Smearing bounds for a quantum plasma of two species

Point charges Z fill space on a rigid background of charge density −3/(4πr_s³), with Coulomb forces, in Hartree units. We bound the ground-state energy per particle, ε, at r_s = 0.08, 0.4, 1 and 4.

Species | Fixed share | Z | Mass | Statistics
A | 0.7 | 1 | 1 | Bose
B | 0.3 | 5 | 4 | Bose

Bounds are rounded outwards (lower ones down, upper ones up), and each species' trial energy is rounded up. Gaps come from the printed numbers.

Following Lieb and Narnhofer, smear each charge over a radius R, with a share Q(y) of it within yR. By Newton's theorem that lowers the repulsion, and with the self-energies Z²α/R added the electrostatic energy is positive. Here α = (1 + ∫₀¹Q²/y² dy)/2. The background costs ZβR²/(2r_s³) more, with β = ∫₀¹y² dQ. The best R = r_s∛(Zα/β) bounds the potential energy by −cZ^(5/3)/r_s, where c = (3/2)∛(α²β).

(a) The density ∝ y³(1 + 5y) has Q = (7/37)y⁶ + (30/37)y⁷, so Q²/y² = (49/1369)y¹⁰ + (420/1369)y¹¹ + (900/1369)y¹². Then 2α = 1 + 49/15059 + 35/1369 + 900/17797 = 211309/195767, and β = 21/148 + 70/111 = 343/444. So ∛(α/β) = 0.8873 and c ≤ 0.9124.

(b) The density ∝ (1 + 4y³)(1 − y³) has Q = (6/7)y³ + (9/7)y⁶ − (8/7)y⁹, so Q²/y² = (36/49)y⁴ + (108/49)y⁷ − (15/49)y¹⁰ − (144/49)y¹³ + (64/49)y¹⁶. Then 2α = 1 + 36/245 + 27/98 − 15/539 − 72/343 + 64/833 = 809163/641410, and β = 18/35 + 27/28 − 72/77 = 837/1540. So ∛(α/β) = 1.051 and c ≤ 0.9004.

(c) The density ∝ (1 + 3y)(1 − y²) has Q = (20/23)y³ + (45/23)y⁴ − (12/23)y⁵ − (30/23)y⁶, so Q²/y² = (400/529)y⁴ + (1800/529)y⁵ + (1545/529)y⁶ − (2280/529)y⁷ − (2556/529)y⁸ + (720/529)y⁹ + (900/529)y¹⁰. Then 2α = 1 + 80/529 + 300/529 + 1545/3703 − 285/529 − 284/529 + 72/529 + 900/5819 = 55019/40733, and β = 12/23 + 30/23 − 60/161 − 45/46 = 153/322. So ∛(α/β) = 1.124 and c ≤ 0.9011.

The uniform ball has α = β = 3/5 and c = 9/10, the best of these. Here ⟨Z^(5/3)⟩ = 0.7 + 0.3 × 14.620 = 5.0860, which one radius for all would raise to ∛(⟨Z²⟩²⟨Z⟩) = ∛(8.2² × 2.2) = 5.2887. The kinetic energy is dropped. From above, bosons take a Bogoliubov state or a bcc crystal of Gaussians. The species are either mixed but independent, or apart in neutral domains, and the table has each one's energy per particle.

r_s | 0.08 | 0.4 | 1 | 4
ε ≥, uniform balls of one radius | −59.50 | −11.90 | −4.760 | −1.190
ε ≥, (a) | −58.01 | −11.61 | −4.641 | −1.161
ε ≥, (b) | −57.25 | −11.45 | −4.580 | −1.145
ε ≥, (c) | −57.29 | −11.46 | −4.583 | −1.146
ε ≥, uniform balls with R ∝ ∛Z | −57.22 | −11.45 | −4.578 | −1.145
A mixed | −1.79 (Bogoliubov) | −0.46 (Bogoliubov) | −0.208 (Bogoliubov) | −0.057 (Bogoliubov)
B mixed | −83.09 (crystal) | −23.33 (crystal) | −10.143 (crystal) | −2.709 (crystal)
ε ≤, mixed | −26.18 | −7.32 | −3.188 | −0.852
A apart | −2.43 (Bogoliubov) | −0.65 (Bogoliubov) | −0.293 (Bogoliubov) | −0.082 (Bogoliubov)
B apart | −89.67 (crystal) | −26.11 (crystal) | −11.419 (crystal) | −3.064 (crystal)
ε ≤, apart | −28.60 | −8.28 | −3.630 | −0.976
best gap/(0.9⟨Z^(5/3)⟩/r_s) | 50% | 28% | 21% | 15%